Sum-rule bounds on the polarizability of H₂CPH₂⁺

H₂CPH₂⁺ has the twofold axis z pointing from C to P, and its two ends twisted by τ from the planar (yz) form. It has C–H = 1.10 Å, C–P = 1.64 Å, P–H′ = 1.40 Å, ∠HCP = 121°, ∠H′PC = 121° and τ = 0°. Ĥ is the Coulomb Hamiltonian of 8 electrons (16 more are frozen) in 8 orbitals: 2b₂² 7a₁² 3b₂² 2b₁² of Hartree–Fock (RHF) in aug-cc-pVDZ, and the 4 virtual combinations spanning their coupled response to an electric field along y. Its rounded integrals define a finite-basis problem, not the continuum one. Energies are in Eh, with totals counted from E(RHF) = −380.615 Eh. The Fock levels are 2b₂ −0.877 (35% on C), 7a₁ −0.827 (43% on C), 3b₂ −0.797 (38% on H′), 2b₁ −0.625 (60% on P), v₁ −0.065, v₂ −0.004, v₃ 0.048 and v₄ 0.061. Percentages are uncertified weights of orbitals on sets of like atoms and, below, of vectors in excitations i → a of the RHF determinant (only the largest are listed).

ψ is the lowest of 480 ¹A₁ states (in C₂v). An excited state n, at ω above it, has strength s = |⟨n|Y|ψ⟩|², where Y sums the electrons' coordinates. Bound α_yy = 2Σs/ω in atomic units, from the sums m_k = Σsωᵏ, which are expectation values in ψ, and a sharp floor under ω. Bounds are rounded outwards. Widths are taken from the printed bounds; other table entries, intermediate steps and diagnostics use unrounded values.

Y takes ψ into 444 excited ¹B₂ states, as 20% 2b₁ → v₃, 19% 2b₂ → v₁ and 17% 7a₁ → v₂. The lowest (87% 2b₁ → v₃) has ω ≥ Δ = 0.435. Both ψ and Δ come from an untimed diagonalization, and are then verified. The sums are m₀ = 7.75905, m₁ = 4.56712, m₂ = 2.71668 and m₃ = 1.63590. Putting every ω at Δ gives Unsöld's α_yy ≤ 2m₀/Δ = 15.518/0.435 ≈ 35.7. The mean is a₁ = m₁/m₀ = 0.58862, so by convexity α_yy ≥ 15.518/0.58862 ≈ 26.36. With the variance b₁² = m₂/m₀ − a₁² ≈ 0.00366, the worst case is a 2×2 matrix with elements a₁, b₁ and a* that has one level at Δ. That needs a* = 0.435 + 0.00366/(0.58862 − 0.435) ≈ 0.4588, so α_yy ≤ 15.518/(0.58862 − 0.00366/0.4588) ≈ 26.73. From m₃ the true element is a₂ ≈ 0.7078, and 15.518/(0.58862 − 0.00366/0.7078) ≈ 26.597 is a lower bound again. In general the sums through m_2k fix k Lanczos steps, and α_yy = 2m₀/(a₁ − b₁²/(a₂ − b₂²/…)). As the derivatives of 1/ω alternate in sign, this is too low when cut off after a_k (Gauss), and too high when closed by the a* that puts a pole at Δ (Radau):
k | a_k | b_k | a* | α_yy ≥ | ≤ | width/middle
1 | 0.5886 | 0.06050 | 0.4588 | 26.36 | 26.73 | 1.4%
2 | 0.7078 | 0.3627 | 0.9635 | 26.597 | 26.654 | 0.21%
3 | 1.288 | 0.3487 | 0.8102 | 26.6371 | 26.6435 | 0.024%

The 3 steps take 0.8 ms. At k = 2, Gauss puts the rounded strengths 6.602 at 0.563 and 1.157 at 0.733, and Radau 0.740 at 0.435, 6.995 at 0.603 and 0.024 at 1.222. The uncertified spectrum's main lines are 1.29 at 0.491 (81% 3b₂ → v₁), 4.31 at 0.605 (60% 2b₂ → v₁) and 1.79 at 0.620 (54% 3b₂ → v₄). Radau's pole at Δ gives 13% of its bound, but the real level only 3.2% of α_yy. The upper side has 23% of the unrounded slack. The oscillator strengths sum to 2m₁ = 9.13, against 8 active electrons, and Kirkwood's continuum formula 4m₀²/8 = 30.10 is no lower bound here: it exceeds the upper one.

For comparison, coupled Hartree–Fock with all electrons and all of aug-cc-pVDZ gives α_yy = 28.6 (uncertified). At a frequency ν < 0.435, 2/ω becomes 1/(ω − ν) + 1/(ω + ν). At k = 3, the ν² coefficient of α_yy lies in [81.09, 81.48], and α_yy(ν) in:
ν | k = 1 | k = 2 | k = 3
0.13 | [27.71, 28.24] | [28.01, 28.13] | [28.085, 28.101]
0.26 | [32.7, 34.3] | [33.39, 33.86] | [33.65, 33.77]
0.39 | [46.9, 61.4] | [49.4, 57.4] | [51.7, 55.7]

Changing C–P from 1.64 Å, with new orbitals:
C–P | Δ | m₀ | a₁ | b₁ | α_yy at k = 1 | at k = 3
1.40 Å | 0.459 | 7.507 | 0.6008 | 0.0619 | [24.99, 25.33] | [25.2352, 25.2417]
1.90 Å | 0.408 | 8.015 | 0.5761 | 0.0644 | [27.82, 28.30] | [28.1967, 28.2046]

So α_yy rises at each step from 1.40 Å to 1.90 Å.